Zero-point energy of ¹³⁰Te⁷⁹Br from local energies

The ²Π state of ¹³⁰Te⁷⁹Br, not rotating and with electron spin ignored, is modelled in cm⁻¹ on the whole line by

H = −0.673 d²/dx² + V, V = 25840y² − 700y³ + 700y⁴, y = 1 − e⁻ˣ < 1.

Here x = 1.4(r − 2.489) for a bond length r in Å, and the reduced mass 49.094 u gives the kinetic coefficient K = 0.673. V was fitted to CCSD(T)/def2-TZVPP energies from 2.29 to 2.79 Å (rms error 0.4 cm⁻¹ about its unrounded minimum) and made to keep a single well outside that range; the rounded numbers define H.

Enclose the lowest eigenvalue E₀, and test the spectroscopic formulas for ¹³⁰Te⁷⁹Br against it. All claims are about this model, not about experiment.

Bounds, including any figure marked "at least", are rounded outwards (lower ones down, upper ones up). Slacks and percentages come from the printed numbers.

Expanding, V = 25840(x² − 1.027x³ + 0.6511x⁴ + …). Perturbation theory then gives levels Y₀₀ + ωₑ(v + ½) − ωₑxₑ(v + ½)², with ωₑ = 2√(0.673·25840) = 263.7447251, ωₑxₑ = 0.6739260 and Dunham's constant Y₀₀ = 0.0090077.

A Morse curve D(y − η)² has levels (2v + 1)√(KD)(1 − η) − K(v + ½)². With D = 25665 and η = 0, V minus that curve is about 175y² − 700y³ + 700y⁴, which is at least −0.001 (lowest at y = 0.000). So

E₀ ≥ √(0.673·25665) − 0.673/4 − 0.001 ≥ 131.25.

For A = d/dx + W(y), H = K A†A + U with U = V − KW² + K(1 − y)dW/dy, so E₀ ≥ min U. A linear W repeats the Morse comparison. A term wy² in W would cancel the −700y³ at w ≈ −2.65, and keeps U bounded below for |w| < √(700/0.673) = 32.3. Take

W = −0.51354 + 195.967y − 2.653y²,
U ≈ 131.70831 + 0.0005292y − 3.526y² − 0.214y³ + 695.3y⁴.

U has minima 131.70384 at y = −0.050 and 131.70383 at y = 0.050, so E₀ ≥ 131.7038. That removes 98% of the Morse bound's slack. It is still 0.0091 under the best upper bound below, 131.7128597. In an uncertified grid solution the discarded K⟨A†A⟩ accounts for under 10⁻⁵ cm⁻¹, and the rest is the mean of U above the bound.

From above, take φ = exp(−195.48x − 196e⁻ˣ). Integrating by parts, 392⟨yⁿ⁺¹⟩ = (1.04 − n)⟨yⁿ⟩ + n⟨yⁿ⁻¹⟩, so ⟨y⟩ = 0.002653, ⟨y²⟩ = 0.00255129113, ⟨y³⟩ = 7.2880×10⁻⁶ and ⟨y⁴⟩ = 1.94887×10⁻⁵. The kinetic energy is 0.673·195.48/2, and

E₀ ≤ ⟨H⟩ ≈ 65.7790200 + 65.9253628 − 0.0051016 + 0.0136421, at most 131.712924.

The local energy Hφ/φ ≈ 131.726 + 5.276y − 13.97y² − 700y³ + 700y⁴ has variance σ² = 0.051348. Also V ≥ 25660y², which puts E₁ above 392.7. Temple's inequality, E₀ ≥ ⟨H⟩ − σ²/(E₁ − ⟨H⟩), then lowers ⟨H⟩ by 0.051348/(392.7 − 131.712924) ≈ 0.0001967, to E₀ ≥ 131.712726.

Now multiply φ by a polynomial F(y). Any positive ψ gives Barta's bound E₀ ≥ min Hψ/ψ, which is the factorization with W = −ψ′/ψ; a linear program chooses F for it. Temple's bound uses the F of lowest energy (Ritz's). Each slack is the distance below 131.7128597, relative to the anharmonic shift |E₀ − ωₑ/2| = 0.160.

degree ≤ | Barta | slack | Temple | slack | Ritz (upper) | time
0 | 53.92 | 48600% | 131.712726 | 0.084% | 131.712924 | 300 ms
2 | 118.30 | 8380% | 131.71272 | 0.087% | 131.712924 | 400 ms
4 | 123.03 | 5430% | 131.7128596 | 6.3×10⁻⁵% | 131.7128597 | 500 ms
6 | none better | – | 131.7128596 | 6.3×10⁻⁵% | 131.7128597 | 800 ms
8 | none better | – | 131.7128596 | 6.3×10⁻⁵% | 131.7128597 | 1.3 s

As x → ∞ (y → 1) the local energy tends to V(1) − Kp² = 25840 − 0.673·195.48² = 123.0343408 for every F that is positive at y = 1, because φ decays faster than the true state. No Barta bound of this form can pass that value.

No Barta bound in the table passes Temple's for φ alone. For ¹³⁰Te⁷⁹Br the best enclosure is 131.7128596 ≤ E₀ ≤ 131.7128597 cm⁻¹. Hence ωₑ/2 = 131.872 is too high by at least 0.15, ωₑ/2 − ωₑxₑ/4 = 131.70388 is too low by at least 0.0089 and ωₑ/2 − ωₑxₑ/4 + Y₀₀ = 131.7128888 is too high by at least 2.8×10⁻⁵.

Gaps and ratios use the printed bounds unless stated. Intermediate decimals and uncertified values are each rounded from full precision, but the tested formulas use the printed constants. The final lower bound is the table's at degree 4, and the worked certificates are lower rungs.